Effective mass along ∇y from the ground state's density, in a rectangular lattice with plane group p2mg

In the infinite continuum, H = −∇² + (∇²√ρ)/√ρ has ground state √ρ, where

ρ = 1 − 0.15 C₁ + 0.35 C₂ + 0.35 C₃
C₁ = cos y
C₂ = sin x sin y
C₃ = cos 2x cos y

The coordinates are the phases of the reciprocal basis vectors, in which ∇² = ∂x² + 0.75∂y². For small k along ∇y the lowest band is φ|k|². Bound φ = m/m*, which is also a mean-field condensate's superfluid fraction at this density.

Bounds are rounded outwards (lower ones down, upper ones up). Percentages come from the printed numbers.

For periodic u, the state √ρ exp(iκ(y + u)) has energy κ²J, where J = ⟨ρ|∇(y + u)|²⟩ is a mean over the cell. The best u is exact to order κ², so φ = min J/0.75. Subdividing the cell proves 0.38 ≤ ρ ≤ 1.62, so φ ≥ 0.38. By Cauchy–Schwarz, any conserved current also gives a lower bound. A uniform one gives φ ≥ 1/⟨1/ρ⟩ ≥ 0.91, and straight streamlines (Leggett) the mean of each line's harmonic mean, φ ≥ 0.92. At fixed y, ρ averages to 1 − 0.15 cos y, so the best u(y) gives the harmonic mean of that, φ ≤ 0.989.

Any u has a residual r = ∇·ρ∇(y + u), and correcting it would lower J by exactly ⟨r (−∇·ρ∇)⁻¹ r⟩. Replacing ρ there by its extremes puts the minimum between J − R/0.38 and J − R/1.62, where R = ⟨r (−∇²)⁻¹ r⟩. These ten waves are needed, with −∇²f = tf:

wave | t | mean square
f₁ = sin y | 0.75 | 1/2
f₂ = sin x cos y | 1.75 | 1/4
f₃ = cos 2x sin y | 4.75 | 1/4
f₄ = sin x | 1 | 1/2
f₅ = sin 2y | 3 | 1/2
f₆ = sin x cos 2y | 4 | 1/4
f₇ = cos 2x sin 2y | 7 | 1/4
f₈ = sin 3x | 9 | 1/2
f₉ = sin 3x cos 2y | 12 | 1/4
f₁₀ = cos 4x sin 2y | 19 | 1/4

∇y·∇C₁ = −0.75 f₁, ∇y·∇C₂ = 0.75 f₂ and ∇y·∇C₃ = −0.75 f₃. So u = 0 has r = 0.1125 f₁ + 0.2625 f₂ − 0.2625 f₃ and R = 0.1125²×(1/2)/0.75 + 0.2625²×(1/4)/1.75 + 0.2625²×(1/4)/4.75 ≈ 0.02191, giving 0.923 ≤ φ ≤ 0.982. Next vary u in f₁, f₂ and f₃.

−∇·(C₁∇f₁) = (3/4) f₅
−∇·(C₂∇f₁) = −(3/4) f₆
−∇·(C₃∇f₁) = (3/4) f₇
−∇·(C₁∇f₂) = (1/2) f₄ + (5/4) f₆
−∇·(C₂∇f₂) = (3/8) f₅ − (7/8) f₇
−∇·(C₃∇f₂) = (1/4) f₄ − (1/8) f₆ + (3/4) f₈ + (9/8) f₉
−∇·(C₁∇f₃) = (11/4) f₇
−∇·(C₂∇f₃) = −(1/2) f₄ + (7/8) f₆ + (3/2) f₈ − (15/8) f₉
−∇·(C₃∇f₃) = (3/8) f₅ + (19/8) f₁₀

With coefficients c₁, c₂ and c₃, J = 0.75 − 0.1125 c₁ − 0.13125 c₂ + 0.13125 c₃ + 0.375 c₁² + 0.4375 c₂² + 1.1875 c₃². Near its minimum, u = 0.15 f₁ + 0.15 f₂ − 0.06 f₃ has J ≈ 0.72812 and
r = 0.0225 f₃ − 0.012375 f₄ + 0.0050625 f₅ + 0.0924375 f₆ − 0.0181875 f₇ − 0.007875 f₈ − 0.0984375 f₉ + 0.049875 f₁₀.
Then R ≈ 0.0008914 (its largest parts being 60% from f₆, 23% from f₉ and 8.6% from f₄), so 0.9676 ≤ φ ≤ 0.9701. The best u has the symmetry of ∇y·∇ρ, and all such waves up to a cutoff give:

symmetrized waves in u | J/0.75 ≤ | φ ≥ | φ ≤ | width/(1 − φ) | time
6 with t ≤ 4.75 | 0.96999 | 0.96903 | 0.96976 | 2.4% | 1 ms
14 with t ≤ 12 | 0.96964 | 0.96947 | 0.96961 | 0.46% | 0.7 ms
31 with t ≤ 28 | 0.969571 | 0.969553 | 0.969567 | 0.046% | 0.9 ms
69 with t ≤ 70.75 | 0.96956276 | 0.96956271 | 0.96956275 | 0.00013% | 10 ms

So 1.03139275 ≤ m*/m ≤ 1.03139281. Second order in ρ − 1 gives 1 − 0.02191/0.75, which is provably too high, by about 4.0% of 1 − φ. Along ∇x, φ lies in [0.9540, 0.9541], so that direction is heavier.

Changing the modulation gives:

ρ | second order | certified φ
1 − 0.075 C₁ + 0.175 C₂ + 0.175 C₃ | 0.9927 | [0.9926, 0.9927]
1 + 0.35 C₂ + 0.35 C₃ | 0.9820 | [0.9811, 0.9812]
1 − 0.15 C₁ + 0.35 C₃ | 0.9839 | [0.9835, 0.9836]
1 − 0.15 C₁ + 0.35 C₂ | 0.9756 | [0.9750, 0.9751]